Completing the square for an oscillator with a non-polynomial term on the line

(a) A particle on the line has H = −d²/dx² + V with V = x²/4 + 4/(1 + x²) − 6/(1 + x²)² (ħ²/2m = 1). E₀ is its lowest energy among odd states. Bound E₀ from below by factorizing H, and from above by a trial state.
(b) As in (a), with V = x²/2 + 4/(1 + x²) − 6/(1 + x²)².
(c) As in (a), with V = 2x² + 4/(1 + x²) − 6/(1 + x²)².

Bounds are rounded outwards (lower ones down, upper ones up). Gaps, and the percentages by which bounds miss, come from the rounded numbers as printed.

(a) Writing ψ = xf(|x|) makes f a radial function in 3 dimensions, with ∇²f = f″ + 2f′/x and weight x². Below, x stands for |x|. Put y = 1/(1 + x²) ∈ (0, 1], so that y′ = −2xy², x² = 1/y − 1 and V = 1/(4y) − 1/4 + 4y − 6y².

For real W(x), integrating ‖f′ + Wf‖² by parts gives H = A†A + U, with A = d/dx + W and U = V + div W − W², where div W = W′ + 2W/x. As A†A ≥ 0, E₀ ≥ inf U, and a number lies under U if the difference can be written with no negative term.

With W = axy, U = 1/(4y) − 1/4 + (−a² + a + 4)y + (a² + 2a − 6)y², and inf U is largest near a = 1.22. For W = 3xy/2,
  div W = 3y/2 + 3y² and W² = 9y/4 − 9y²/4
  U = 1/(4y) − 1/4 + 13y/4 − 3y²/4
  y(U − 119/80) = 1/4 − 139y/80 + 13y²/4 − 3y³/4 = (y − 3/10)²(111/40 − 3y/4) + (1/40)(y − 1/10)² ≥ 0
so E₀ ≥ 119/80 > 1.48.

Upper bound. The mean energy of any trial state is at least E₀. The state f = y^a has ⟨yⁿ⁺¹⟩/⟨yⁿ⟩ = (4a + 2n − 3)/(2(2a + n)), and kinetic energy 3a(4a − 3)/(2(2a + 1)). So ⟨H⟩ = 3a(4a − 3)/(2(2a + 1)) + (2a − 1)/(2(4a − 5)) − 1/4 + (4a − 3)/a − 3(4a − 1)(4a − 3)/(4a(2a + 1)), which has a minimum near a = 1.55, and a = 3/2 gives E₀ ≤ 27/16 + 1 − 1/4 + 2 − 15/8 = 41/16 < 2.57.

A more flexible state does better. Take f = (1 − 3y/4)φ with φ = y², so that f′/φ = x(9y²/2 − 4y). Averaging over the normalized φ², ⟨yⁿ⁺¹⟩/⟨yⁿ⟩ = (2n + 5)/(2(n + 4)), so ⟨1/y⟩ = 2, ⟨y⟩ = 5/8, ⟨y²⟩ = 7/16, ⟨y³⟩ = 21/64 and ⟨y⁴⟩ = 33/128. Then
  norm = ⟨1 − 3y/2 + 9y²/16⟩ = 1 − 15/16 + 63/256 = 79/256
  kinetic = ⟨16y − 52y² + 225y³/4 − 81y⁴/4⟩ = 10 − 91/4 + 4725/256 − 2673/512 = 249/512
  potential = ⟨1/(4y) − 5/8 + 289y/64 − 777y²/64 + 45y³/4 − 27y⁴/8⟩ = 1/2 − 5/8 + 1445/512 − 5439/1024 + 945/256 − 891/1024 = 53/256
and E₀ ≤ (249/512 + 53/256)/(79/256) = 355/158 < 2.25.

So 1.48 ≤ E₀ ≤ 2.25, a gap of 20% of the height above the bottom of the well (3.92). Numerically (uncertified) E₀ ≈ 1.921. On the same scale the lower bound misses it by 11%, and the upper bounds 2.57 and 2.25 by 17% and 8.4%. In the numerical state, ⟨A†A⟩ makes up 35% of E₀ − 119/80 and ⟨U − 119/80⟩ the other 65%.

(b) Put y = 1/(1 + x²) ∈ (0, 1], so that y′ = −2xy², x² = 1/y − 1 and V = 1/(2y) − 1/2 + 4y − 6y².

With W = axy, U = 1/(2y) − 1/2 + (−a² + a + 4)y + (a² + 2a − 6)y², and inf U is largest near a = 1.59. For W = 2xy,
  div W = 2y + 4y² and W² = 4y − 4y²
  U = 1/(2y) − 1/2 + 2y + 2y²
  y(U − 59/32) = 1/2 − 75y/32 + 2y² + 2y³ = (y − 3/8)²(7/2 + 2y) + 1/128 ≥ 0
so E₀ ≥ 59/32 > 1.84.

Upper bound. The state f = y^a has ⟨yⁿ⁺¹⟩/⟨yⁿ⟩ = (4a + 2n − 3)/(2(2a + n)), and kinetic energy 3a(4a − 3)/(2(2a + 1)). So ⟨H⟩ = 3a(4a − 3)/(2(2a + 1)) + (2a − 1)/(4a − 5) − 1/2 + (4a − 3)/a − 3(4a − 1)(4a − 3)/(4a(2a + 1)), which has a minimum near a = 1.67, and a = 3/2 gives E₀ ≤ 27/16 + 2 − 1/2 + 2 − 15/8 = 53/16 < 3.32.

A more flexible state does better. Take f = (1 − 2y/3)φ with φ = y², so that f′/φ = x(4y² − 4y). Averaging over the normalized φ², ⟨yⁿ⁺¹⟩/⟨yⁿ⟩ = (2n + 5)/(2(n + 4)), so ⟨1/y⟩ = 2, ⟨y⟩ = 5/8, ⟨y²⟩ = 7/16, ⟨y³⟩ = 21/64 and ⟨y⁴⟩ = 33/128. Then
  norm = ⟨1 − 4y/3 + 4y²/9⟩ = 1 − 5/6 + 7/36 = 13/36
  kinetic = ⟨16y − 48y² + 48y³ − 16y⁴⟩ = 10 − 21 + 63/4 − 33/8 = 5/8
  potential = ⟨1/(2y) − 7/6 + 44y/9 − 104y²/9 + 88y³/9 − 8y⁴/3⟩ = 1 − 7/6 + 55/18 − 91/18 + 77/24 − 11/16 = 17/48
and E₀ ≤ (5/8 + 17/48)/(13/36) = 141/52 < 2.72.

So 1.84 ≤ E₀ ≤ 2.72, a gap of 20% of the height above the bottom of the well (4.48). Numerically (uncertified) E₀ ≈ 2.482. On the same scale the lower bound misses it by 14%, and the upper bounds 3.32 and 2.72 by 19% and 5.3%. In the numerical state, ⟨A†A⟩ makes up 24% of E₀ − 59/32 and ⟨U − 59/32⟩ the other 76%.

(c) Put y = 1/(1 + x²) ∈ (0, 1], so that y′ = −2xy², x² = 1/y − 1 and V = 2/y − 2 + 4y − 6y².

With W = axy, U = 2/y − 2 + (−a² + a + 4)y + (a² + 2a − 6)y², and inf U is largest near a = 2.48. For W = 3xy,
  div W = 3y + 6y² and W² = 9y − 9y²
  U = 2/y − 2 − 2y + 9y²
  y(U − 19/6) = 2 − 31y/6 − 2y² + 9y³ = 9y(y − 1/2)² + 7(y − 89/168)² + 143/4032 ≥ 0
so E₀ ≥ 19/6 > 3.16.

Upper bound. The state f = y^a has ⟨yⁿ⁺¹⟩/⟨yⁿ⟩ = (4a + 2n − 3)/(2(2a + n)), and kinetic energy 3a(4a − 3)/(2(2a + 1)). So ⟨H⟩ = 3a(4a − 3)/(2(2a + 1)) + 4(2a − 1)/(4a − 5) − 2 + (4a − 3)/a − 3(4a − 1)(4a − 3)/(4a(2a + 1)), which has a minimum near a = 2.07, and a = 2 gives E₀ ≤ 3 + 4 − 2 + 5/2 − 21/8 = 39/8 < 4.88.

A more flexible state does better. Take f = (1 − 2y/3)φ with φ = y^(5/2), so that f′/φ = x(14y²/3 − 5y). Averaging over the normalized φ², ⟨yⁿ⁺¹⟩/⟨yⁿ⟩ = (2n + 7)/(2(n + 5)), so ⟨1/y⟩ = 8/5, ⟨y⟩ = 7/10, ⟨y²⟩ = 21/40, ⟨y³⟩ = 33/80 and ⟨y⁴⟩ = 429/1280. Then
  norm = ⟨1 − 4y/3 + 4y²/9⟩ = 1 − 14/15 + 7/30 = 3/10
  kinetic = ⟨25y − 215y²/3 + 616y³/9 − 196y⁴/9⟩ = 35/2 − 301/8 + 847/30 − 7007/960 = 259/320
  potential = ⟨2/y − 14/3 + 68y/9 − 110y²/9 + 88y³/9 − 8y⁴/3⟩ = 16/5 − 14/3 + 238/45 − 77/12 + 121/30 − 143/160 = 157/288
and E₀ ≤ (259/320 + 157/288)/(3/10) = 3901/864 < 4.52.

So 3.16 ≤ E₀ ≤ 4.52, a gap of 21% of the height above the bottom of the well (6.34). Numerically (uncertified) E₀ ≈ 4.344. On the same scale the lower bound misses it by 19%, and the upper bounds 4.88 and 4.52 by 8.5% and 2.8%. In the numerical state, ⟨A†A⟩ makes up 17% of E₀ − 19/6 and ⟨U − 19/6⟩ the other 83%.